Local energies for hard-core bosons on a graph of five sites and five bonds

The bonds ⟨ij⟩ are 1–2, 1–3, 2–4, 3–4, 4–5. N bosons, at most one to a site, have H = Σ [V nᵢnⱼ − t(bᵢ†bⱼ + bⱼ†bᵢ)]. Enclose the lowest eigenvalue E₀ for
  (a) N = 3; t = 2; V = 6 on 4–5 and −1 elsewhere
  (b) N = 3; t = 1 on 4–5, 3 on 1–2, 1–3 and 2 elsewhere; V = −1 on 1–2, 1–3 and −4 elsewhere
  (c) N = 3; t = 1; V = 8

Bounds are rounded outwards (lower ones down, upper ones up). Percentages come from the rounded numbers as printed.

(a) No off-diagonal element is positive, so by Perron–Frobenius some ground state is nonnegative and has every symmetry. Up to the site permutation (2 3), the amplitudes (with their weights) are ψ₁ on 11100 (1), ψ₂ on 11010 (2), ψ₃ on 11001 (2), ψ₄ on 10011 (1), ψ₅ on 01110 (1), ψ₆ on 01101 (1), ψ₇ on 01011 (2). The weight w counts the configurations that share an amplitude. H is symmetric for the squared norm Σ wψ², and ⟨H⟩ = Σ wψ(Hψ)/Σ wψ². On the amplitudes, H acts as
  (Hψ)₁ = −2ψ₁ − 4ψ₂
  (Hψ)₂ = −2ψ₁ − 2ψ₂ − 2ψ₃ − 2ψ₅
  (Hψ)₃ = −2ψ₂ − ψ₃ − 2ψ₄ − 2ψ₆
  (Hψ)₄ = −4ψ₃ + 6ψ₄ − 4ψ₇
  (Hψ)₅ = −4ψ₂ − 2ψ₅ − 2ψ₆
  (Hψ)₆ = −4ψ₃ − 2ψ₅ − 4ψ₇
  (Hψ)₇ = −2ψ₄ − 2ψ₆ + 5ψ₇
The row sums are −6, −8, −7, −2, −8, −10, 1, so E₀ ≥ −10 (Gershgorin).

For any positive ψ, the lowest level is a weighted average of the entry-by-entry ratios Hψ/ψ, as the overlap of ψ with that nonnegative ground state shows. So the least ratio is a lower bound (Barta), while ⟨H⟩ is an upper bound. ψ = (4, 5, 4, 2, 5, 4, 1) gives Hψ = (−28, −36, −26, −8, −38, −30, −7), with ratios −7, −7.2, −6.5, −4, −7.6, −7.5, −7. The least gives E₀ ≥ −38/5 = −7.6, and ⟨H⟩ = (−112 − 360 − 208 − 16 − 190 − 120 − 14)/(16 + 50 + 32 + 4 + 25 + 16 + 2) = −204/29 ≤ −7.0344.

ψ = (12, 15, 10, 4, 17, 12, 3) gives Hψ = (−84, −108, −72, −28, −118, −86, −17), with ratios of about −7, −7.2, −7.2, −7, −6.94, −7.17, −5.67. The least gives E₀ ≥ −36/5 = −7.2, and ⟨H⟩ = (−1008 − 3240 − 1440 − 112 − 2006 − 1032 − 102)/(144 + 450 + 200 + 16 + 289 + 144 + 18) = −8940/1261 ≤ −7.0896.

ψ = (64, 81, 54, 21, 88, 63, 14) gives Hψ = (−452, −574, −384, −146, −626, −448, −98), with ratios of about −7.06, −7.09, −7.11, −6.95, −7.11, −7.11, −7. The least gives E₀ ≥ −313/44 ≥ −7.1137, and ⟨H⟩ = (−28928 − 92988 − 41472 − 3066 − 55088 − 28224 − 2744)/(4096 + 13122 + 5832 + 441 + 7744 + 3969 + 392) ≤ −7.0937.

Hence −7.1137 ≤ E₀ ≤ −7.0937, a gap of 0.39% of the trial energy's depth below the best unsymmetrized configuration (at −2). Numerically (uncertified) E₀ ≈ −7.0939, so the lower bound has 99% of the slack.

(b) Now
  (Hψ)₁ = −2ψ₁ − 4ψ₂
  (Hψ)₂ = −2ψ₁ − 5ψ₂ − ψ₃ − 3ψ₅
  (Hψ)₃ = −ψ₂ − ψ₃ − 2ψ₄ − 3ψ₆
  (Hψ)₄ = −4ψ₃ − 4ψ₄ − 6ψ₇
  (Hψ)₅ = −6ψ₂ − 8ψ₅ − ψ₆
  (Hψ)₆ = −6ψ₃ − ψ₅ − 4ψ₇
  (Hψ)₇ = −3ψ₄ − 2ψ₆ − 8ψ₇
The row sums are −6, −11, −7, −14, −15, −11, −13, so E₀ ≥ −15.

ψ = (2, 3, 2, 5, 5, 3, 5) gives Hψ = (−16, −36, −24, −58, −61, −37, −61), with ratios of about −8, −12, −12, −11.6, −12.2, −12.33, −12.2. The least gives E₀ ≥ −37/3 ≥ −12.3334, and ⟨H⟩ = (−32 − 216 − 96 − 290 − 305 − 111 − 610)/(4 + 18 + 8 + 25 + 25 + 9 + 50) = −1660/139 ≤ −11.9424.

ψ = (4, 10, 7, 17, 18, 11, 18) gives Hψ = (−48, −119, −84, −204, −215, −132, −217), with ratios of about −12, −11.9, −12, −12, −11.94, −12, −12.06. The least gives E₀ ≥ −217/18 ≥ −12.0556, and ⟨H⟩ = (−192 − 2380 − 1176 − 3468 − 3870 − 1452 − 7812)/(16 + 200 + 98 + 289 + 324 + 121 + 648) ≤ −11.9988.

ψ = (16, 40, 31, 77, 72, 49, 82) gives Hψ = (−192, −479, −372, −924, −865, −586, −985), with ratios of about −12, −11.975, −12, −12, −12.01, −11.96, −12.01. The least gives E₀ ≥ −865/72 ≥ −12.0139, and ⟨H⟩ = (−3072 − 38320 − 23064 − 71148 − 62280 − 28714 − 161540)/(256 + 3200 + 1922 + 5929 + 5184 + 2401 + 13448) ≤ −12.0017.

Hence −12.0139 ≤ E₀ ≤ −12.0017, a gap of 0.30% of the trial energy's depth below the best unsymmetrized configuration (at −8). Numerically E₀ ≈ −12.0018, so the lower bound has over 99% of the slack.

(c) Now
  (Hψ)₁ = 16ψ₁ − 2ψ₂
  (Hψ)₂ = −ψ₁ + 16ψ₂ − ψ₃ − ψ₅
  (Hψ)₃ = −ψ₂ + 8ψ₃ − ψ₄ − ψ₆
  (Hψ)₄ = −2ψ₃ + 8ψ₄ − 2ψ₇
  (Hψ)₅ = −2ψ₂ + 16ψ₅ − ψ₆
  (Hψ)₆ = −2ψ₃ − ψ₅ − 2ψ₇
  (Hψ)₇ = −ψ₄ − ψ₆ + 16ψ₇
The row sums are 14, 13, 5, 4, 13, −5, 14, so E₀ ≥ −5.

ψ = (1, 1, 1, 1, 1, 6, 1) gives Hψ = (14, 13, 0, 4, 8, −5, 9), with ratios of about 14, 13, 0, 4, 8, −0.83, 9. The least gives E₀ ≥ −5/6 ≥ −0.8334, and ⟨H⟩ = (14 + 26 + 4 + 8 − 30 + 18)/(1 + 2 + 2 + 1 + 1 + 36 + 2) = 8/9 ≤ 0.8889.

ψ = (1, 1, 2, 1, 1, 14, 1) gives Hψ = (14, 12, 0, 2, 0, −7, 1), with ratios 14, 12, 0, 2, 0, −0.5, 1. The least gives E₀ ≥ −1/2 = −0.5, and ⟨H⟩ = (14 + 24 + 2 − 98 + 2)/(1 + 2 + 8 + 1 + 1 + 196 + 2) = −56/211 ≤ −0.2654.

ψ = (1, 1, 10, 4, 5, 78, 5) gives Hψ = (14, 0, −3, 2, 0, −35, −2), with ratios of about 14, 0, −0.3, 0.5, 0, −0.45, −0.4. The least gives E₀ ≥ −35/78 ≥ −0.4488, and ⟨H⟩ = (14 − 60 + 8 − 2730 − 20)/(1 + 2 + 200 + 16 + 25 + 6084 + 50) = −1394/3189 ≤ −0.4371.

Hence −0.4488 ≤ E₀ ≤ −0.4371, a gap of 2.7% of the trial energy's depth below the best unsymmetrized configuration (at 0). Numerically E₀ ≈ −0.4396, so the lower bound has 79% of the slack.